A ground-state bootstrap for a spin-½ chain of period two with XYY, ZX and X terms

Each cell n ∈ ℤ has two spins ½, with Pauli matrices (Xₙ, Yₙ, Zₙ) and (X′ₙ, Y′ₙ, Z′ₙ), and

H = Σₙ [XₙY′ₙYₙ₊₁ − ZₙX′ₙ + 1.5 Xₙ].

Without a trial state, bound ⟨Y′ₙYₙ₊₁⟩ and the energy per cell, e, in every translation-invariant ground state.

Bounds are rounded outwards (lower ones down, upper ones up). Widths and percentages come from the printed bounds.

A ground state is stationary and no local operator A can lower its energy, so ⟨[H, A]⟩ = 0 and ⟨A†[H, A]⟩ ≥ 0. For example,

[H, Xₙ] = 2i(−YₙX′ₙ − Xₙ₋₁Y′ₙ₋₁Zₙ),
[H, Zₙ] = 2i(−1.5Yₙ + Xₙ₋₁Y′ₙ₋₁Xₙ − YₙY′ₙYₙ₊₁),
[H, X′ₙ] = 2i(−XₙZ′ₙYₙ₊₁),
[H, Z′ₙ] = 2i(ZₙY′ₙ + XₙX′ₙYₙ₊₁).

A semidefinite program over locally translation-invariant density matrices on five spins (ordered 1, 1′, 2, …) gives only ⟨Y′ₙYₙ₊₁⟩ ≥ −1. Each line adds one equation, or the real part of one inequality, rescaled and with its strings translated to the origin. It was picked for its gain and brevity, from up to 12 violated ones tried at that step. Its value at the previous optimum and the program's new bound follow.
- A = Y′₁ − 2Y₁Z′₁ + 2iZ₁Z′₁: ⟨7X₁ − 4Z₁X′₁ + 2X₁Y′₁Y₂⟩ ≤ −8 (was 0.00), and now ⟨Y′ₙYₙ₊₁⟩ ≥ −0.047.
- A = X₁Y′₁Z₂: ⟨2X₁ − 3X₁Y′₁Y₂ − 2X₁Y′₁Y₂Y′₂Y₃ − 2X₁Y′₁Z₂Y′₂Z₃⟩ = 0 (was −1.68), and now ⟨Y′ₙYₙ₊₁⟩ ≥ 0.113.
- A = Y′₁X₂X′₂: ⟨Y′₁Y₂ + X₁Z₂X′₂ + Y′₁Z′₂Y₃ + Z₁Z′₁X₂X′₂⟩ = 0 (was −0.58), and now ⟨Y′ₙYₙ₊₁⟩ ≥ 0.206.
- A = Y₁Z′₁X′₂: ⟨3Z₁Z′₁X′₂ − 2Y₁Z′₁X₂Z′₂Y₃⟩ = 0 (was −1.28), and now ⟨Y′ₙYₙ₊₁⟩ ≥ 0.243.

Starting afresh from ⟨Y′ₙYₙ₊₁⟩ ≤ 1:
- A = Y′₁Z₂: ⟨3Y′₁Y₂ − 2X₁X₂ + 2Z₁Z′₁Z₂ + 2Y′₁Y₂Y′₂Y₃⟩ = 0 (was 5.00), and now ⟨Y′ₙYₙ₊₁⟩ ≤ 0.577.
- A = Z′₁ + 2Y₁Y′₁ − 2iZ₁Y′₁: ⟨14X₁ − 8Z₁X′₁ + 8Y′₁Y₂ + 13X₁Y′₁Y₂ + 4Y₁Z′₁Y₂⟩ ≤ −16 (was 5.99), and now ⟨Y′ₙYₙ₊₁⟩ ≤ 0.422.
- A = 2Y′₁ + iZ₁Z′₁: ⟨3X₁ − 10Z₁X′₁ + 2X₁Y′₁Y₂⟩ ≤ −8 (was −5.98), and now ⟨Y′ₙYₙ₊₁⟩ ≤ 0.375.
- A = Y₁Z′₁X′₂: ⟨3Z₁Z′₁X′₂ − 2Y₁Z′₁X₂Z′₂Y₃⟩ = 0 (was −0.78), and now ⟨Y′ₙYₙ₊₁⟩ ≤ 0.368.

Starting afresh from e ≤ 2.038:
- A = Z′₁ + 2Y₁Y′₁ − 2iZ₁Y′₁: ⟨14X₁ − 8Z₁X′₁ + 8Y′₁Y₂ + 13X₁Y′₁Y₂ + 4Y₁Z′₁Y₂⟩ ≤ −16 (was 23.45), and now e ≤ −1.758.
- A = Y′₁Z₂: ⟨3Y′₁Y₂ − 2X₁X₂ + 2Z₁Z′₁Z₂ + 2Y′₁Y₂Y′₂Y₃⟩ = 0 (was −1.33), and now e ≤ −1.815.
- A = Y′₁ − 2Y₁Z′₁ + 2iZ₁Z′₁: ⟨7X₁ − 4Z₁X′₁ + 2X₁Y′₁Y₂⟩ ≤ −8 (was −7.16), and now e ≤ −1.866.

The state may be averaged over complex conjugation and over the Pauli strings that commute with H, which settles many equations. With the remaining ones that fit the window (for single strings A within it), and the inequalities of all A on k adjacent spins, the bounds are as follows. Widths are those of e, relative to the estimate |e| ≈ 2.03593 from the trial state below.

spins | k | equations | ⟨Y′ₙYₙ₊₁⟩ | e | width / |e| | time
3 | 1 | 1 | −0.378 to 0.688 | −2.358 to −1.160 | 59% | 0.05 s
4 | 1 | 3 | −0.264 to 0.549 | −2.062 to −1.161 | 44% | 0.06 s
5 | 3 | 11 | 0.316 to 0.347 | −2.038 to −2.016 | 1.1% | 0.2 s
6 | 3 | 37 | 0.325 to 0.338 | −2.037 to −2.020 | 0.83% | 0.5 s
7 | 4 | 84 | 0.3341 to 0.3355 | −2.03602 to −2.03530 | 0.035% | 6 s

A matrix-product state of bond dimension 16 has ⟨Y′ₙYₙ₊₁⟩ = 0.3349 and proves e ≤ −2.03593. On seven spins:

conditions | ⟨Y′ₙYₙ₊₁⟩
equations only | −0.684 to 0.349
equations, k = 1 | 0.115 to 0.340
equations, k = 2 | 0.319 to 0.338
equations, k = 3 | 0.3272 to 0.3365
equations, k = 4 | 0.3341 to 0.3355
e ≤ −2.03593 only | 0.324 to 0.347
equations, k = 4, e ≤ −2.03593 | 0.33473 to 0.33523

The interval from commutators, of width 0.0014, is 16 times narrower than the one from the trial energy, of width 0.023. Without a trial state, the best bounds are 0.3341 ≤ ⟨Y′ₙYₙ₊₁⟩ ≤ 0.3355 and −2.03602 ≤ e ≤ −2.03530. They come from the first table's row for seven spins. The programs' certificates are not printed.